Critical couplings of the well r e^(−r) − r e^(−4r), from Birman–Schwinger traces

In the continuum in three dimensions, H = −∇² − g v(r) (ħ = 1, mass ½), with v(r) = r e^(−r) − r e^(−4r). Bound states with ℓ = 0 appear at couplings g₁ < g₂ < …. Bound the first two from the sums Tₙ = Σⱼ gⱼ⁻ⁿ, then repeat for v multiplied by e^(−r) and for v multiplied by r.

Bounds are rounded outwards (lower ones down, upper ones up). Percentages come from the printed numbers.

At zero energy the reduced radial function obeys f″ = −g v f. Starting from f(∞) = 1, it is regular when the Jost function D(g) = f(0) vanishes. In f = Σ(−g)ⁿfₙ, with f₀ = 1, each fₙ₊₁ is v fₙ integrated twice from infinity. With D = Σ(−g)ⁿdₙ:

v f₀ = r e^(−r) − r e^(−4r)
f₁ = (2 + r)e^(−r) − (1/32 + r/16)e^(−4r)
d₁ = 2 − 1/32 = 63/32 = 1.96875
v f₁ = (2r + r²)e^(−2r) − (65r/32 + 17r²/16)e^(−5r) + (r/32 + r²/16)e^(−8r)
f₂ = (7/8 + r + r²/4)e^(−2r) − (427/10000 + 461r/4000 + 17r²/400)e^(−5r) + (7/32768 + r/1024 + r²/1024)e^(−8r)
d₂ = 7/8 − 427/10000 + 7/32768 = 17049879/20480000 ≈ 0.8325136
d₃ ≈ 0.1492581, d₄ ≈ 0.01470897, d₅ ≈ 0.0009150656

Decimals are shown rounded, and later steps use unrounded values. D is the determinant Π(1 − g/gⱼ) of a positive kernel, so T₁ = d₁, T₂ = d₁T₁ − 2d₂, and so on by Newton's identities:

T₂ = 3969/1024 − 17049879/10240000 = 22640121/10240000 ≈ 2.210949
T₃ ≈ 4.3528065 − 1.6390112 + 0.4477744 ≈ 3.161570
T₄ ≈ 6.224340 − 1.840645 + 0.2938519 − 0.05883586 ≈ 4.618711
T₅ ≈ 6.766656

Positivity means Tₙ^(−1/n) < g₁ < Tₙ₋₁/Tₙ. By Bonferroni's inequalities, the first zero of D cut off at order n is a lower bound for odd n and an upper one for even n. A validated node count gives 0.68223319 < g₁ < 0.68223320, and brackets give each printed bound's relative error, from the middle of that interval.

n | Tₙ^(−1/n) | Tₙ₋₁/Tₙ | zero at order n
1 | 0.507 (26%) | none | 0.507 (26%)
2 | 0.6725 (1.4%) | 0.891 (31%) | 0.739 (8.3%)
3 | 0.68134 (0.13%) | 0.700 (2.6%) | 0.6793 (0.43%)
4 | 0.682134 (0.015%) | 0.6846 (0.35%) | 0.68237 (0.020%)
5 | 0.682221 (0.0018%) | 0.68257 (0.049%) | 0.6822294 (0.00056%)

Four traces also define a 2×2 Ritz problem, (T₁ − gT₂)(T₃ − gT₄) = (T₂ − gT₃)², or g² − 9.726595g + 6.179291 = 0. Its roots G₁ ≈ 0.683301 and G₂ ≈ 9.0433 give g₁ ≤ 0.6834, 2.0 times closer than T₃/T₄, and g₂ ≤ 9.05. Taking G₂⁻⁴ ≈ 0.0001495 out of T₄ raises that trace's bound from 0.6821341 to g₁ ≥ 0.6821396, which removes 5.6% of its error. Taking G₁⁻² ≈ 2.1418 out of T₂ gives g₂ ≥ 3.80, which is 14% below the node count's g₂ ≈ 4.4205.

For v multiplied by e^(−r):
v f₀ = r e^(−2r) − r e^(−5r)
f₁ = (1/4 + r/4)e^(−2r) − (2/125 + r/25)e^(−5r)
d₁ = 1/4 − 2/125 = 117/500 = 0.234
v f₁ = (r/4 + r²/4)e^(−4r) − (133r/500 + 29r²/100)e^(−7r) + (2r/125 + r²/25)e^(−10r)
f₂ = (7/512 + r/32 + r²/64)e^(−4r) − (683/300125 + 1511r/171500 + 29r²/4900)e^(−7r) + (7/125000 + r/3125 + r²/2500)e^(−10r)
d₂ = 7/512 − 683/300125 + 7/125000 ≈ 0.01145216
d₃ ≈ 0.0002362158, d₄ ≈ 2.671782×10⁻⁶
T₂ = 13689/250000 − 219973023/9604000000 ≈ 0.03185169
T₃ ≈ 0.007453295 − 0.002679805 + 0.0007086474 ≈ 0.005482137
T₄ ≈ 0.00128282017 − 0.00036477050 + 0.00005527449 − 0.00001068713 ≈ 0.0009626370
Then g² − 83.32220g + 441.4250 = 0, so 5.67724 ≤ g₁ ≤ 5.6858 and, from T₂, 32.9 ≤ g₂ ≤ 77.7.

For v multiplied by r:
v f₀ = r²e^(−r) − r²e^(−4r)
f₁ = (6 + 4r + r²)e^(−r) − (3/128 + r/16 + r²/16)e^(−4r)
d₁ = 6 − 3/128 = 765/128 ≈ 5.976563
v f₁ = (6r² + 4r³ + r⁴)e^(−2r) − (771r²/128 + 65r³/16 + 17r⁴/16)e^(−5r) + (3r²/128 + r³/16 + r⁴/16)e^(−8r)
f₂ = (57/8 + 21r/2 + 27r²/4 + 2r³ + r⁴/4)e^(−2r) − (19437/200000 + 34239r/100000 + 39771r²/80000 + 461r³/2000 + 17r⁴/400)e^(−5r) + (57/524288 + 21r/32768 + 27r²/16384 + r³/512 + r⁴/1024)e^(−8r)
d₂ = 57/8 − 19437/200000 + 57/524288 ≈ 7.027924
d₃ ≈ 3.434632, d₄ ≈ 0.9148994
T₂ = 585225/16384 − 11514550221/819200000 ≈ 21.66345
T₃ ≈ 129.472974 − 42.002825 + 10.303897 ≈ 97.77405
T₄ ≈ 584.3527 − 152.2491 + 20.52730 − 3.659598 ≈ 448.9713
Then g² − 3.394399g + 0.6909587 = 0, so 0.217243 ≤ g₁ ≤ 0.21750 and, from T₂, 1.38 ≤ g₂ ≤ 3.18.

In these two cases node counts give g₁ ≈ 5.67791 and 0.217262, and g₂ ≈ 38.224 and 1.5905, so g₂/g₁ goes from 6.48 to 6.73 and 7.32. Bargmann's 1/T₁ now falls short of g₁ by 25% and 23%, and T₂^(−1/2) by 1.3% and 1.1%.